A local energy with a node for a hindered plane rotor

(a) A plane rotor has H = −d²/dθ² + V with V = (1/2) cos θ − (1/4) cos 2θ, on 2π-periodic functions and in units of its rotational constant. E₀ < E₁ < … are its levels among states odd in θ. Bound the excited level E₁.
(b) As in (a), with V = (1/2) cos θ − (1/2) cos 2θ.
(c) As in (a), with V = (1/2) cos θ − cos 2θ.

Bounds are rounded outwards (lower ones down, upper ones up). Gaps and percentages come from the rounded numbers as printed.

(a) Writing ψ = f(θ) sin θ turns H into −∇² + V on f, where ∇²f = f″ + 2f′ cot θ, with weight sin²θ, and V gains the constant 1. With c = cos θ ∈ [−1, 1] and the constant 1 included, V = −c²/2 + c/2 + 5/4.

Let ξ = P exp(−∫W dθ) have one node in 0 < θ < π. States that vanish at ξ's node form a subspace of codimension one, on which Barta's argument works on each side, so E₁ ≥ inf U with U = Hξ/ξ = V + div W − W² + (2WP′ − ∇²P)/P and div W = W′ + 2W cot θ. W is chosen to cancel the pole, and primes mean d/dθ.

Take P = c + 1/16 and W = −(8/85) sin θ. Then
  2WP′ − ∇²P = −16c²/85 + 3c + 16/85 = (256/85 − 16c/85)(c + 1/16)
  V + div W − W² = −7097c²/14450 + 37c/170 + 35869/28900
  U = −7097c²/14450 + c/34 + 122909/28900
  U − 149/40 = −7097c²/14450 + c/34 + 30513/57800 = (c + 1)(3761/7225 − 7097c/14450) + 1/136 ≥ 0
so E₁ ≥ 149/40 = 3.725.

Upper bound. The eigenvalues of H on any two-dimensional subspace, its Ritz values, lie above E₀ and E₁ in turn. Take φ = 1 and the orthogonal χ = c. Matrix elements are taken as (g, Hh) = ∫(g′h′ + Vgh). Averaging over the normalized measure, ⟨cⁿ⁺²⟩/⟨cⁿ⟩ = (n + 1)/(n + 4) and odd moments vanish, so ⟨c²⟩ = 1/4 and ⟨c⁴⟩ = 1/8. Then
  (φ, Hφ) = ⟨−c²/2 + c/2 + 5/4⟩ = −1/8 + 5/4 = 9/8
  (φ, Hχ) = ⟨−c³/2 + c²/2 + 5c/4⟩ = 1/8
  (χ, Hχ) = ⟨−c⁴/2 + c³/2 + c²/4 + 1⟩ = −1/16 + 1/16 + 1 = 1
  ‖χ‖² = ⟨c²⟩ = 1/4
The Ritz values solve (E − 9/8)(E − 4) = 1/16, so E₀ ≤ 41/16 − √((23/16)² + 1/16) = 41/16 − √545/16 < 1.104 and E₁ ≤ 41/16 + √((23/16)² + 1/16) = 41/16 + √545/16 < 4.022.

So 3.725 ≤ E₁ ≤ 4.022, a gap of 10% of the spacing E₁ − E₀ (2.91). Numerically (uncertified) E₁ ≈ 4.0087. On the same scale the lower bound misses it by 9.7%, and the upper by 0.46%.

(b) With c = cos θ ∈ [−1, 1] and the constant 1 included, V = −c² + c/2 + 3/2.

Take P = c + 1/16 and W = −(8/85) sin θ. Then
  2WP′ − ∇²P = −16c²/85 + 3c + 16/85 = (256/85 − 16c/85)(c + 1/16)
  V + div W − W² = −7161c²/7225 + 37c/170 + 21547/14450
  U = −7161c²/7225 + c/34 + 65067/14450
  U − 296/85 = −7161c²/7225 + c/34 + 14747/14450 = (c + 1)(14747/14450 − 7161c/7225) ≥ 0
so E₁ ≥ 296/85 > 3.482.

Upper bound. Take φ = 1 and the orthogonal χ = c. Averaging over the normalized measure, ⟨cⁿ⁺²⟩/⟨cⁿ⟩ = (n + 1)/(n + 4) and odd moments vanish, so ⟨c²⟩ = 1/4 and ⟨c⁴⟩ = 1/8. Then
  (φ, Hφ) = ⟨−c² + c/2 + 3/2⟩ = −1/4 + 3/2 = 5/4
  (φ, Hχ) = ⟨−c³ + c²/2 + 3c/2⟩ = 1/8
  (χ, Hχ) = ⟨−c⁴ + c³/2 + c²/2 + 1⟩ = −1/8 + 1/8 + 1 = 1
  ‖χ‖² = ⟨c²⟩ = 1/4
The Ritz values solve (E − 5/4)(E − 4) = 1/16, so E₀ ≤ 21/8 − √((11/8)² + 1/16) = 21/8 − 5√5/8 < 1.228 and E₁ ≤ 21/8 + √((11/8)² + 1/16) = 21/8 + 5√5/8 < 4.023.

So 3.482 ≤ E₁ ≤ 4.023, a gap of 19% of the spacing E₁ − E₀ (2.79). Numerically (uncertified) E₁ ≈ 4.0067. On the same scale the lower bound misses it by 19%, and the upper by 0.58%.

(c) With c = cos θ ∈ [−1, 1] and the constant 1 included, V = −2c² + c/2 + 2.

Take P = c + 1/10 and W = −(5/33) sin θ. Then
  2WP′ − ∇²P = −10c²/33 + 3c + 10/33 = (100/33 − 10c/33)(c + 1/10)
  V + div W − W² = −2153c²/1089 + c/22 + 2153/1089
  U = −2153c²/1089 − 17c/66 + 5453/1089
  U − 11/4 = −2153c²/1089 − 17c/66 + 9833/4356 = (1 − c)(2153c/1089 + 4867/2178) + 1/44 ≥ 0
so E₁ ≥ 11/4 = 2.75.

Upper bound. Take φ = 1 and the orthogonal χ = c. Averaging over the normalized measure, ⟨cⁿ⁺²⟩/⟨cⁿ⟩ = (n + 1)/(n + 4) and odd moments vanish, so ⟨c²⟩ = 1/4 and ⟨c⁴⟩ = 1/8. Then
  (φ, Hφ) = ⟨−2c² + c/2 + 2⟩ = −1/2 + 2 = 3/2
  (φ, Hχ) = ⟨−2c³ + c²/2 + 2c⟩ = 1/8
  (χ, Hχ) = ⟨−2c⁴ + c³/2 + c² + 1⟩ = −1/4 + 1/4 + 1 = 1
  ‖χ‖² = ⟨c²⟩ = 1/4
The Ritz values solve (E − 3/2)(E − 4) = 1/16, so E₀ ≤ 11/4 − √((5/4)² + 1/16) = 11/4 − √26/4 < 1.476 and E₁ ≤ 11/4 + √((5/4)² + 1/16) = 11/4 + √26/4 < 4.025.

So 2.750 ≤ E₁ ≤ 4.025, a gap of 50% of the spacing E₁ − E₀ (2.56). Numerically (uncertified) E₁ ≈ 3.9955. On the same scale the lower bound misses it by 49%, and the upper by 1.2%.